Bottom of the lowest band, from local energies, in a hexagonal lattice with space group P6₃/mmc

A particle in the infinite continuum has H = −∇² + V, where

V = −0.5 C₁ + 0.3 C₂
C₁ = cos x + cos y + cos(x − y)
C₂ = [sin x − sin y − sin(x − y)] sin z

The coordinates are the phases bᵢ·r of the cell's reciprocal basis, so ∇² = ∂x² + ∂x∂y + ∂y² + 1.5∂z², with energies in units of ħ²b₁²/2m. Reciprocal vectors G = (h, j, l) have integer entries, and |G|² = h² + hj + j² + 1.5l². Bound the least energy E₀, which is measured from V's mean.

Bounds are rounded outwards (lower ones down, upper ones up). Percentages come from the printed numbers.

Term by term V ≥ −(0.5×3 + 0.3×3) = −2.4, and subdividing the cell proves V ≥ v = −1.51. To improve on E₀ ≥ −1.51, write H = (∇ + ∇S)†·(∇ + ∇S) + ε, with S real and periodic. Here ε = V + ∇²S − |∇S|² is the local energy of exp(−S). The first term is nonnegative and annihilates exp(−S), so min ε ≤ E₀ ≤ max ε (Barta).

Build S from C₁ and C₂. Each symmetrized wave C below has −∇²C = tC, so its coefficient in ∇Cᵢ·∇Cⱼ is that in CᵢCⱼ times (tᵢ + tⱼ − t)/2.

wave | t | size at most
C₁ | 1 | 3
C₂ | 2.5 | 3
C₃ = cos(2x − y) + cos(x − 2y) + cos(x + y) | 3 | 3
C₄ = cos 2x + cos 2y + cos(2x − 2y) | 4 | 3
C₅ = [sin 2x − sin 2y − sin(2x − 2y)] sin z | 5.5 | 3
C₆ = cos 2z | 6 | 1
C₇ = [cos x + cos y + cos(x − y)] cos 2z | 7 | 3
C₈ = [cos(2x − y) + cos(x − 2y) + cos(x + y)] cos 2z | 9 | 3
C₉ = [cos 2x + cos 2y + cos(2x − 2y)] cos 2z | 10 | 3

C₁² = 3/2 + C₁ + C₃ + (1/2) C₄, so |∇C₁|² = 3/2 + (1/2) C₁ − (1/2) C₃ − (1/2) C₄
C₁C₂ = −C₂ + (1/2) C₅, so ∇C₁·∇C₂ = −(1/2) C₂ − (1/2) C₅
C₂² = 3/4 − (1/2) C₁ + (1/2) C₃ − (1/4) C₄ − (3/4) C₆ + (1/2) C₇ − (1/2) C₈ + (1/4) C₉, so |∇C₂|² = 15/8 − C₁ + (1/2) C₃ − (1/8) C₄ + (3/8) C₆ − (1/2) C₇ + C₈ − (5/8) C₉

For S = s₁C₁ + s₂C₂, ε has mean −1.5 s₁² − 1.875 s₂², and its terms include C₁ times −0.5 − s₁ − 0.5 s₁² + s₂² and C₂ times 0.3 − 2.5 s₂ + s₁s₂.

The coefficients −0.5 and 0.12 would make ∇²S cancel V. Tuned for a term-by-term estimate, S = −0.23 C₁ + 0.11 C₂ gives
ε = −0.1020375 − 0.28435 C₁ − 0.0003 C₂ + 0.0204 C₃ + 0.0279625 C₄ − 0.0253 C₅ − 0.0045375 C₆ + 0.00605 C₇ − 0.0121 C₈ + 0.0075625 C₉.
The waves add up to at most 1.1567 in size, so E₀ ≥ −1.259.

Tuned for the true minimum, S = −0.35 C₁ + 0.063 C₂ gives
ε = −0.191191875 − 0.207281 C₁ + 0.12045 C₂ + 0.0592655 C₃ + 0.061746125 C₄ − 0.02205 C₅ − 0.001488375 C₆ + 0.0019845 C₇ − 0.003969 C₈ + 0.002480625 C₉.
Subdivision proves −0.584 ≤ ε ≤ 0.60 everywhere.

Since min ε is concave in S, it can be maximized numerically, and then proved by subdivision. The listed waves join S in order of their terms' sizes in the last ε above. The shortfall is measured from the upper end of −0.446756 ≤ E₀ ≤ −0.446755, which Ritz's method and a Schur complement give in 812 fully symmetric functions (the ground state is positive, so it has that symmetry).

waves in S | rounded coefficients of C₁, C₂ | E₀ ≥ | relative shortfall | time
C₁ and C₂ | −0.35, 0.063 | −0.583 | 30% | 0.6 s
+ C₃, C₄ | −0.43, 0.066 | −0.497 | 11% | 1.9 s
+ C₅, C₈, C₉ | −0.44, 0.077 | −0.495 | 11% | 0.5 s
+ C₆, C₇ | −0.44, 0.078 | −0.495 | 11% (no gain) | 0.5 s
+ 9 more from the previous row's ε | −0.51, 0.086 | −0.4538 | 1.6% | 0.7 s
+ 18 more from the previous row's ε | −0.52, 0.092 | −0.44735 | 0.13% | 1.5 s

Second-order perturbation theory gives −0.5²×(3/2)/1 − 0.3²×(3/4)/2.5 ≈ −0.4020, which is provably too high, by about 10% of |E₀|.

Scale V by λ, and compare the first row's bound and relative shortfall with those of the Schur complement on the 3 functions of least t, which lowers λV among the rest to a floor proved afresh for each λ. Barta's bounds use the unrounded coefficients.

λ | E₀ at most | floor of λV | rounded coefficients in S | Barta | Schur
0.25 | −0.027354 | −0.376 | −0.13, 0.024 | −0.0493 (80%) | −0.027377 (0.084%)
1 | −0.446755 | −1.51 | −0.35, 0.063 | −0.583 (30%) | −0.467 (4.5%)
4 | −3.68 | −6.01 | −0.77, 0.14 | −3.87 (5.2%) | −4.85 (32%)
16 | −19.23 | −24.1 | −1.6, 0.30 | −19.42 (0.99%) | −26.3 (37%)

Barta's bound is the higher only at λ = 4 and 16.